Overlapping pair projectors on a graph of six sites and nine bonds

Each site has d states, and Pᵢⱼ projects two sites on the pair state (i,j) = Σₖ|kk⟩/√d. Enclose the lowest eigenvalue E₀ of
  (a) H = −3P₁₂ − 3P₁₃ − 3P₁₄ − 3P₂₃ − 3P₂₄ − 3P₃₄ − 2P₄₅ − 2P₄₆ − 2P₅₆, with d = 3
  (b) H = −3P₁₂ − 3P₁₃ − 2P₁₄ − 3P₂₃ − 2P₂₄ − 2P₃₄ − 3P₄₅ − 3P₄₆ − 3P₅₆, with d = 5
  (c) H = −2P₁₂ − 2P₁₃ − 3P₁₄ − 2P₂₃ − 3P₂₄ − 3P₃₄ − 2P₄₅ − 2P₄₆ − 3P₅₆, with d = 3

Bounds, including intermediate ones, are rounded outwards (lower ones down, upper ones up). Percentages come from the rounded numbers as printed.

(a) Giving each term its own lowest eigenvalue, E₀ ≥ −24. Two projectors that share a site obey PP′P = P/d², so their ranges overlap by 1/d. Divide each bond's coupling into weights w for its two ends. Around one site, Σ wP is then at most the top eigenvalue of the Gram matrix with diagonal w and other entries √(ww′)/d. That matrix is diagonal plus rank one, so a number λ, no less than any w, is at least that eigenvalue if Σ w/(dλ − (d − 1)w) ≤ 1. Split −H into the left sides of
  (3/2)P₁₂ + (3/2)P₁₃ + (3/2)P₁₄ ≤ 2.5, as 1.5/4.5 + 1.5/4.5 + 1.5/4.5 = 1
  (3/2)P₁₂ + (3/2)P₂₃ + (3/2)P₂₄ ≤ 2.5, as 1.5/4.5 + 1.5/4.5 + 1.5/4.5 = 1
  (3/2)P₁₃ + (3/2)P₂₃ + (3/2)P₃₄ ≤ 2.5, as 1.5/4.5 + 1.5/4.5 + 1.5/4.5 = 1
  (3/2)P₁₄ + (3/2)P₂₄ + (3/2)P₃₄ + (3/2)P₄₅ + (3/2)P₄₆ ≤ 3.5, as 1.5/7.5 + 1.5/7.5 + 1.5/7.5 + 1.5/7.5 + 1.5/7.5 = 1
  (1/2)P₄₅ + P₅₆ ≤ 1.1, as 0.5/2.3 + 1/1.3 ≤ 0.9867
  (1/2)P₄₆ + P₅₆ ≤ 1.1, as 0.5/2.3 + 1/1.3 ≤ 0.9867
So E₀ ≥ −66/5 = −13.2.

For an upper bound, take a + b + c with a = (1,2)(3,4)(5,6), b = (1,3)(2,4)(5,6), c = (1,4)(2,3)(5,6). Two such products, drawn together, form loops, and overlap by d^(loops − pairs). Pᵢⱼ multiplies that by 1 if i and j are an odd number of steps apart on a loop, by 1/d if an even number, and by 1/d² if on different loops. So
  ⟨a|H|a⟩ = −(8 + 16/9) = −88/9
  ⟨a|b⟩ = 1/3, ⟨a|H|b⟩ = −(1/3)(14 + 6/3 + 4/9) = −148/27
  ⟨a|c⟩ = 1/3, ⟨a|H|c⟩ = −(1/3)(14 + 6/3 + 4/9) = −148/27
  ⟨b|H|b⟩ = −(8 + 16/9) = −88/9
  ⟨b|c⟩ = 1/3, ⟨b|H|c⟩ = −(1/3)(14 + 6/3 + 4/9) = −148/27
  ⟨c|H|c⟩ = −(8 + 16/9) = −88/9
and ⟨H⟩ = [−88/9 + 2·(−148/27) + 2·(−148/27) − 88/9 + 2·(−148/27) − 88/9]/[1 + 2·(1/3) + 2·(1/3) + 1 + 2·(1/3) + 1] = −112/9 ≤ −12.4444.

Hence −13.2 ≤ E₀ ≤ −12.4444, a gap of 7.7% of the trial energy's depth below the spectrum's mean (at −8/3). Numerically (uncertified) E₀ ≈ −12.6764, so the lower bound has 69% of the slack.

(b) Term by term, E₀ ≥ −24. Split −H into the left sides of
  (3/2)P₁₂ + (3/2)P₁₃ + P₁₄ ≤ 1.93, as 1.5/3.65 + 1.5/3.65 + 1/5.65 ≤ 0.9990
  (3/2)P₁₂ + (3/2)P₂₃ + P₂₄ ≤ 1.93, as 1.5/3.65 + 1.5/3.65 + 1/5.65 ≤ 0.9990
  (3/2)P₁₃ + (3/2)P₂₃ + P₃₄ ≤ 1.93, as 1.5/3.65 + 1.5/3.65 + 1/5.65 ≤ 0.9990
  P₁₄ + P₂₄ + P₃₄ + (3/2)P₄₅ + (3/2)P₄₆ ≤ 2.24, as 1/7.2 + 1/7.2 + 1/7.2 + 1.5/5.2 + 1.5/5.2 ≤ 0.9936
  (3/2)P₄₅ + (3/2)P₅₆ ≤ 1.8, as 1.5/3 + 1.5/3 = 1
  (3/2)P₄₆ + (3/2)P₅₆ ≤ 1.8, as 1.5/3 + 1.5/3 = 1
So E₀ ≥ −11.63.

For an upper bound, take a + b + c with a = (1,2)(3,4)(5,6), b = (1,3)(2,4)(5,6), c = (1,4)(2,3)(5,6). So
  ⟨a|H|a⟩ = −(8 + 16/25) = −216/25
  ⟨a|b⟩ = 1/5, ⟨a|H|b⟩ = −(1/5)(13 + 5/5 + 6/25) = −356/125
  ⟨a|c⟩ = 1/5, ⟨a|H|c⟩ = −(1/5)(13 + 5/5 + 6/25) = −356/125
  ⟨b|H|b⟩ = −(8 + 16/25) = −216/25
  ⟨b|c⟩ = 1/5, ⟨b|H|c⟩ = −(1/5)(13 + 5/5 + 6/25) = −356/125
  ⟨c|H|c⟩ = −(8 + 16/25) = −216/25
and ⟨H⟩ = [−216/25 + 2·(−356/125) + 2·(−356/125) − 216/25 + 2·(−356/125) − 216/25]/[1 + 2·(1/5) + 2·(1/5) + 1 + 2·(1/5) + 1] = −10.24.

Hence −11.63 ≤ E₀ ≤ −10.24, a gap of 15% of the trial energy's depth below the spectrum's mean (at −24/25).

(c) Term by term, E₀ ≥ −22. Split −H into the left sides of
  P₁₂ + P₁₃ + P₁₄ ≤ 5/3, as 1/3 + 1/3 + 1/3 = 1
  P₁₂ + P₂₃ + P₂₄ ≤ 5/3, as 1/3 + 1/3 + 1/3 = 1
  P₁₃ + P₂₃ + P₃₄ ≤ 5/3, as 1/3 + 1/3 + 1/3 = 1
  2P₁₄ + 2P₂₄ + 2P₃₄ + P₄₅ + P₄₆ ≤ 3.87, as 2/7.61 + 2/7.61 + 2/7.61 + 1/9.61 + 1/9.61 ≤ 0.9966
  P₄₅ + (3/2)P₅₆ ≤ 1.73, as 1/3.19 + 1.5/2.19 ≤ 0.9985
  P₄₆ + (3/2)P₅₆ ≤ 1.73, as 1/3.19 + 1.5/2.19 ≤ 0.9985
So E₀ ≥ −12.33.

For an upper bound, take a + b + c with a = (1,2)(3,4)(5,6), b = (1,3)(2,4)(5,6), c = (1,4)(2,3)(5,6). So
  ⟨a|H|a⟩ = −(8 + 14/9) = −86/9
  ⟨a|b⟩ = 1/3, ⟨a|H|b⟩ = −(1/3)(13 + 5/3 + 4/9) = −136/27
  ⟨a|c⟩ = 1/3, ⟨a|H|c⟩ = −(1/3)(13 + 5/3 + 4/9) = −136/27
  ⟨b|H|b⟩ = −(8 + 14/9) = −86/9
  ⟨b|c⟩ = 1/3, ⟨b|H|c⟩ = −(1/3)(13 + 5/3 + 4/9) = −136/27
  ⟨c|H|c⟩ = −(8 + 14/9) = −86/9
and ⟨H⟩ = [−86/9 + 2·(−136/27) + 2·(−136/27) − 86/9 + 2·(−136/27) − 86/9]/[1 + 2·(1/3) + 2·(1/3) + 1 + 2·(1/3) + 1] = −106/9 ≤ −11.7777.

Hence −12.33 ≤ E₀ ≤ −11.7777, a gap of 5.9% of the trial energy's depth below the spectrum's mean (at −22/9). Numerically E₀ ≈ −11.9684, so the lower bound has 65% of the slack.